Casimir inequalities for a spin-(1, ½, ½, 1) Heisenberg strip with four sites and two squares per cell

Each cell n ∈ ℤ has spins aₙ, bₙ, cₙ and dₙ of lengths 1, ½, ½ and 1 (ħ = 1), and

H = Σₙ [aₙ·bₙ + bₙ·dₙ + aₙ·cₙ + cₙ·dₙ + bₙ·bₙ₊₁ + dₙ·aₙ₊₁].

Bound the ground-state energy per cell, e, in exact rationals by adding angular momenta.

Bounds and percentage ranges are rounded outwards (lower ends down, upper ends up), but a fraction's decimal after ≈ is rounded to the nearest. The gap and percentages come from the printed bounds.

Averaged over n, let x = ⟨aₙ·bₙ + bₙ·dₙ⟩/2, y = ⟨aₙ·cₙ + cₙ·dₙ⟩/2, z = ⟨bₙ·bₙ₊₁⟩ and u = ⟨dₙ·aₙ₊₁⟩, so that e = 2x + 2y + z + u. A block here is two groups of spins, with one coupling inside each and one between them. The pairs in a group of total length A add up to [A(A + 1) − Σs(s + 1)]/2, and groups of lengths A ≥ B have a scalar product in [−B(A + 1), AB]. A block's lowest level, averaged over its images under the lattice's symmetries, is a linear inequality on the means, and a linear program combines these.

Single bonds give x ≥ −1, y ≥ −1, z ≥ −3/4 and u ≥ −2, so e ≥ −2 − 2 − 3/4 − 2 = −27/4 = −6.75.

Blocks of three spins:
- b₁·(a₁ + d₁) ≥ −½×(2 + 1), so x ≥ −3/4 (the last optimum had −1).
- c₁·(a₁ + d₁) ≥ −½×(2 + 1), so y ≥ −3/4 (was −1).
- d₁·(c₁ + a₂) ≥ −1×(3/2 + 1), so y + u ≥ −5/2 (was −3).
- b₂·(b₁ + b₃) ≥ −½×(1 + 1), so z ≥ −1/2 (was −3/4).
Then e = 2x + y + (y + u) + z ≥ −3/2 − 3/4 − 5/2 − 1/2 = −21/4 = −5.25. An optimal point is x = −3/4, y = −3/4, z = −1/2, u = −7/4.

Blocks of four spins:
- d₁·(b₁ + c₁ + a₂) ≥ −1×(2 + 1), so x + y + u ≥ −3 (was −13/4).
- b₁·(a₁ + d₁ + b₂) ≥ −½×(5/2 + 1), so 2x + z ≥ −7/4 (was −2).
- b₂·(b₁ + a₂ + b₃) ≥ −½×(2 + 1), so x + 2z ≥ −3/2 (was −7/4).
Then e = (x + y + u) + (1/3)(2x + z) + (1/3)(x + 2z) + y ≥ −3 − 7/12 − 1/2 − 3/4 = −29/6 ≈ −4.8333. An optimal point is x = −2/3, y = −3/4, z = −5/12, u = −19/12.

Blocks of five spins:
- b₂·(b₁ + a₂ + d₂ + b₃) ≥ −½×(3 + 1), so x + z ≥ −1 (was −13/12).
Then e = (x + y + u) + (x + z) + y ≥ −3 − 1 − 3/4 = −19/4 = −4.75. An optimal point is x = −1/2, y = −3/4, z = −1/2, u = −7/4. Such blocks of six gain nothing in x, y, z and u alone.

All two-group blocks of up to six among nine consecutive spins (ordered a₁, b₁, c₁, d₁, a₂, …), with 21 unknowns, stay at −19/4.

From above, take products of blocks in which two groups at full length are coupled to their least total spin. The projection theorem gives the moments, and a bond between blocks has their product. Periods of 1 and 2 cells were searched.
- Single spins, repeated every two cells: point a₁, d₁, b₂, c₂ up and b₁, c₁, a₂, d₂ down. Then x = −1/2, y = −1/2, z = −1/4 and u = −1, so e ≤ −13/4 = −3.25.
- Pairs: nothing lower was found.
- Up to five spins, repeated every two cells: couple d₁ + b₂ + c₂ (spin 2) with a₂ to total spin 1, pointing down, so that, for example, ⟨d₁·a₂⟩ = −3/2, ⟨a₂·b₂⟩ = −3/4, ⟨dᶻ₁⟩ = −3/4, ⟨bᶻ₂⟩ = −3/8 and ⟨aᶻ₂⟩ = 1/2; likewise d₂ + b₃ + c₃ with a₃, pointing up. Then x = (−2×3/4 − 2×9/32)/4 = −33/64, y = (−2×9/32 − 2×3/4)/4 = −33/64, z = −9/64 and u = −3/2, so e ≤ −237/64 ≈ −3.7031.

Numerically, weighted clusters of 10 spins certify e ≥ −4.502 (0.4 s for the best cluster tried), and a matrix-product state of bond dimension 32 certifies e ≤ −4.402 (1 s). The gap between the rational bounds −19/4 and −237/64 is 1.05, about 24% of |e| ≈ 4.402. By the numerical bounds, the rational lower bound's own error is 23 to 34% of that gap.

The matrix-product state has x = −0.6510, y = −0.6996, z = −0.2476 and u = −1.4540 (uncertified). Its excess over −19/4, which includes its own error, is the sum of each inequality's slack times its multiplier:

inequality | slack | multiplier | product
x + y + u ≥ −3 | 0.1954 | 1 | 0.1954
x + z ≥ −1 | 0.1014 | 1 | 0.1014
y ≥ −3/4 | 0.0504 | 1 | 0.0504

These products, from the rounded means, add up to 0.3472.

With coupling J on the u bonds, e = 2x + 2y + z + Ju. The inequalities above give:

J | optimal x, y, z, u | e ≥
0 to 1 | −3/4, −3/4, −1/4, −3/2 | −13/4 − (3/2)J
1 to 2 | −1/2, −3/4, −1/2, −7/4 | −3 − (7/4)J
2 to 4 | −1/2, −1/2, −1/2, −2 | −5/2 − 2J